Weighted clusters for the spin-1/2 XXZ model in a field on the pendant-spin honeycomb lattice, J = (1, 1), Δ = 0.5, h = 0.4

Spins 1/2 sit on the infinite honeycomb lattice with one extra site hanging from every site. Its 2D cell has four sites (A1, A2, B1, B2), and A2(−1,0) is A2 shifted by (−1,0) cells. Each cell's five bonds form two symmetry classes:
class 1, J₁ = 1: A1–A2, A1–A2(−1,0), A1–A2(0,−1) (making a connected net)
class 2, J₂ = 1: A1–B2, A2–B1 (to the pendant sites, making dimers)
H = Σ J (SˣᵢSˣⱼ + SʸᵢSʸⱼ + Δ SᶻᵢSᶻⱼ) − h Σ Sᶻᵢ counts each bond once, with Δ = 0.5, h = 0.4 and ħ = 1. Bound the ground-state energy per site, e.

Bounds are rounded outwards (lower ones down, upper ones up), and the levels in the term-by-term sum down. Unless stated otherwise, gaps and percentages come from the printed numbers.

Let t₁, t₂ be the means of ⟨SˣSˣ + SʸSʸ⟩ over each class, z₁, z₂ those of ⟨SᶻSᶻ⟩ over each class and m(A), m(B) those of ⟨Sᶻ⟩ over each letter's sites. Then e = 0.75 t₁ + 0.5 t₂ + 0.375 z₁ + 0.25 z₂ − 0.2 m(A) − 0.2 m(B). Let each bond take the field 0.1 |J| from an A site and 0.4 |J| from a B site. One bond splits by its total Sᶻ, with levels −0.625, 0.375, 0.025, 0.225 in class 1; −0.125 ± √0.2725, −0.125, 0.375 in class 2. Term by term, e ≥ −(3/4) × 0.625 − (1/2) × 0.6471 = −0.7923.

Any state bounds e from above. These repeat a unit along the given cell vectors, perhaps with commuting or disjoint gates on top, so that interval arithmetic can evaluate them on the infinite lattice.
optimized unit | repeated by | e ≤
four unentangled spins | (1,0) (0,1) | −0.3504
four spins with 5 commuting gates exp(−iθSᶻSᶻ), one a bond, in local axes | (1,0) (0,1) | −0.4132
one 12-site cluster | (1,1) (1,−2) | −0.4087
one 12-site cluster joined by three 4-site gates | (1,1) (1,−2) | −0.4197

For Anderson's cluster bound, spread one cell's total couplings, 3 for t₁, 2 for t₂, 1.5 for z₁, 1 for z₂, −0.8 for m(A) and −0.8 for m(B), over the matching terms in a cluster, to make an operator W. Averaged over its symmetry copies, ⟨W⟩ = 4e in the ground state, so e ≥ λ/4 for its lowest eigenvalue λ. The weights can be tuned, and other terms added with weights that cancel over equivalent places, since neither changes that average. These are six of 37 clusters tried with tuned weights, each the best trade-off of bound and simplicity in its size range, except V, picked as a weaker contrast:
I, A1 with its four neighbours: A1, B2, A2, A2(−1,0), A2(0,−1)
II, A1 with its four neighbours and two further sites: A1, A2, B2, A2(−1,0), A2(0,−1), B1(−1,0), B1(0,−1)
III, a class-1 bond with its six neighbours: A1, A2, B1, B2, A1(1,0), A1(0,1), A2(−1,0), A2(0,−1)
IV, A1 with its four neighbours and seven further sites: A1, A2, B2, A2(−1,0), A2(0,−1), B1, B1(−1,0), B1(0,−1), A1(1,−1), A1(−1,1), A1(−1,0), A1(0,−1)
V, a class-1 hexagon with six of its twelve neighbours: A1, A2, A1(1,0), A2(1,−1), A1(1,−1), A2(0,−1), B1, B2, B1(0,−1), B2(1,0), B1(1,−1), B2(1,−1)
VI, A1 with its four neighbours and nine further sites: A1, B2, A2, A2(−1,0), A2(0,−1), B1, B1(−1,0), B1(0,−1), A1(1,0), A1(−1,0), A1(0,1), A1(0,−1), A1(1,−1), A1(−1,1)

The table has certified lower bounds on e, with the number of free weights in brackets. The gap is from a row's best bound to the best trial state's energy, relative to that energy's magnitude, 0.4197.
cluster | sites | bonds by class | equal weights | tuned weights | added pair terms | added three-site terms | gap | seconds
I | 5 | 3+1 | −0.5205 | −0.4702 (1) | none free | none free | 12% | 0.2
II | 7 | 3+3 | −0.4847 | −0.4568 (7) | −0.4469 (15) | −0.4448 (49) | 6.0% | 0.8
III | 8 | 5+2 | −0.5044 | −0.4485 (3) | −0.4441 (7) | −0.4430 (20) | 5.6% | 1
IV | 12 | 7+4 | −0.4875 | −0.4395 (16) | −0.4328 (56) | not run | 3.1% | 6
V | 12 | 6+6 | −0.4558 | none free | none free | none free | 8.6% | 0.4
VI | 14 | 9+4 | −0.4914 | −0.4360 (7) | −0.4319 (19) | not run | 2.9% | 20
On VI, tuned weights close 77% of the gap from −0.4914 and added pair terms 5.7%. The 8 sites of III beat the 12 of V by 0.0128.

Number the sites of VI from 1 to 14. Each row's terms share its weight evenly.
for | terms | equal weight | mean in a ground state of that W | tuned weight
t₁ | 1–3, 1–4, 1–5 | 1 | −0.131 | 2.44
t₁ | 3–9, 3–11, 4–10, 4–14, 5–12, 5–13 | 2 | −0.250 | 0.56
t₂ | 1–2 | 0.5 | −0.424 | 0.75
t₂ | 3–6, 4–7, 5–8 | 1.5 | −0.308 | 1.25
z₁ | 1–3, 1–4, 1–5 | 0.5 | −0.026 | 0.36
z₁ | 3–9, 3–11, 4–10, 4–14, 5–12, 5–13 | 1 | −0.118 | 1.14
z₂ | 1–2 | 0.25 | −0.184 | 0.63
z₂ | 3–6, 4–7, 5–8 | 0.75 | −0.144 | 0.37
m(A) | 1 | −0.08 | −0.007 | −0.37
m(A) | 3, 4, 5 | −0.24 | −0.148 | −0.39
m(A) | 9, 10, 11, 12, 13, 14 | −0.48 | 0.388 | −0.04
m(B) | 2 | −0.2 | 0.093 | −0.35
m(B) | 6, 7, 8 | −0.6 | 0.343 | −0.45
Equal weights let m(A) be −0.148 on site 3 but 0.388 on the equivalent site 9. Tuning gives these two terms the weights −0.13 and −0.0067, and both means become 0.021 in a mixture of the tuned W's lowest states. For total Sᶻ = −1, 0, 1, 2, 3, W's lowest levels are −1.7200, −1.7370, −1.7440, −1.7433, −1.7338, and no other sector goes below the least of them. With these rounded weights, interval Cholesky factorization proves W ≥ −1.7440, so e ≥ −0.4360.

That optimum still tells apart operators that the lattice makes equivalent. Added terms equalize the sets (a), (b) and (c) in turn, each the best of up to four tried, using eight of the twelve further free weights.
set | added terms | mean just before its turn | weight
(a) | SˣSˣ + SʸSʸ on 1–9, 1–10, 1–11, 1–12, 1–13, 1–14 | 0.192 | −0.08
(a) | SˣSˣ + SʸSʸ on 3–4, 3–5, 4–5 | 0.195 | −0.23
(a) | SˣSˣ + SʸSʸ on 9–11, 10–14, 12–13 | 0.231 | 0.28
(a) | SˣSˣ + SʸSʸ on 9–13, 10–12, 11–14 | 0.265 | 0.03
(b) | SˣSˣ + SʸSʸ on 1–6, 1–7, 1–8 | 0.179 | −0.52
(b) | SˣSˣ + SʸSʸ on 2–3, 2–4, 2–5 | 0.194 | 0.27
(b) | SˣSˣ + SʸSʸ on 6–9, 6–11, 7–10, 7–14, 8–12, 8–13 | 0.208 | 0.25
(c) | Sᶻ₁Sᶻ₉, Sᶻ₁Sᶻ₁₁, Sᶻ₁Sᶻ₁₃, Sᶻ₁Sᶻ₁₀, Sᶻ₁Sᶻ₁₂, Sᶻ₁Sᶻ₁₄ | 0.002 | −0.08
(c) | Sᶻ₃Sᶻ₄, Sᶻ₄Sᶻ₅, Sᶻ₃Sᶻ₅ | 0.002 | −0.01
(c) | Sᶻ₁₀Sᶻ₁₄, Sᶻ₉Sᶻ₁₁, Sᶻ₁₂Sᶻ₁₃ | 0.026 | 0.09
(c) | Sᶻ₁₀Sᶻ₁₂, Sᶻ₉Sᶻ₁₃, Sᶻ₁₁Sᶻ₁₄ | 0.008 | 0
The 13 earlier weights are now 1.69, 1.31, 1.26, 0.74, 1.21, 0.29, −0.18, 1.18, −0.19, −0.58, −0.03, −0.3, −0.5. With this rounding, W ≥ −1.7291, so e ≥ −0.4323, a gain of 0.0037. With unrounded weights, the three steps bring 46%, 45% and 9% of the gain. The table's −0.4319 comes from a separate certificate, with all 19 free weights tuned to seven decimals.

The best lower bound is the table's entry for VI with added pair terms, whose certificate isn't printed. So −0.4319 ≤ e ≤ −0.4197, which is 0.0693 to 0.0815 below the unentangled state's −0.3504. Diagonalizing 16 sites with periods (2,−2) (1,1) gives an uncertified −0.4294.
uncertified mean | optimum of cluster VI | best trial state | difference × coefficient in e
t₁ | −0.2545 | −0.2424 | 0.0091
t₂ | −0.2920 | −0.2915 | 0.0003
z₁ | −0.0544 | −0.0525 | 0.0007
z₂ | −0.0751 | −0.0736 | 0.0004
m(A) | 0.0208 | 0.0233 | −0.0005
m(B) | 0.2578 | 0.2474 | 0.0021
The last column adds up to 0.0121, which differs from cluster VI's gap of 0.0122 owing to rounding.

Retuning cluster IV, without added terms, at other values of h gives these bounds, beside some of its uncertified means:
h | e ≥ | m(A) | m(B)
0 | −0.4123 | 0.00 | 0.00
0.2 | −0.4185 | 0.01 | 0.13
0.6 | −0.4739 | 0.05 | 0.36
0.8 | −0.5178 | 0.07 | 0.40
1.2 | −0.6244 | 0.13 | 0.45
Used as a trial state at another h, the original ground state has energy e + (−0.5 m(A) − 0.5 m(B))(h − 0.4), which can't be below that row's bound. Since e ≤ −0.4197, h = 0.8 gives 0.5 m(A) + 0.5 m(B) ≤ (−0.5178 + 0.4197)/(−0.4) ≤ 0.246 and h = 0 gives 0.5 m(A) + 0.5 m(B) ≥ (−0.4123 + 0.4197)/0.4 ≥ 0.018.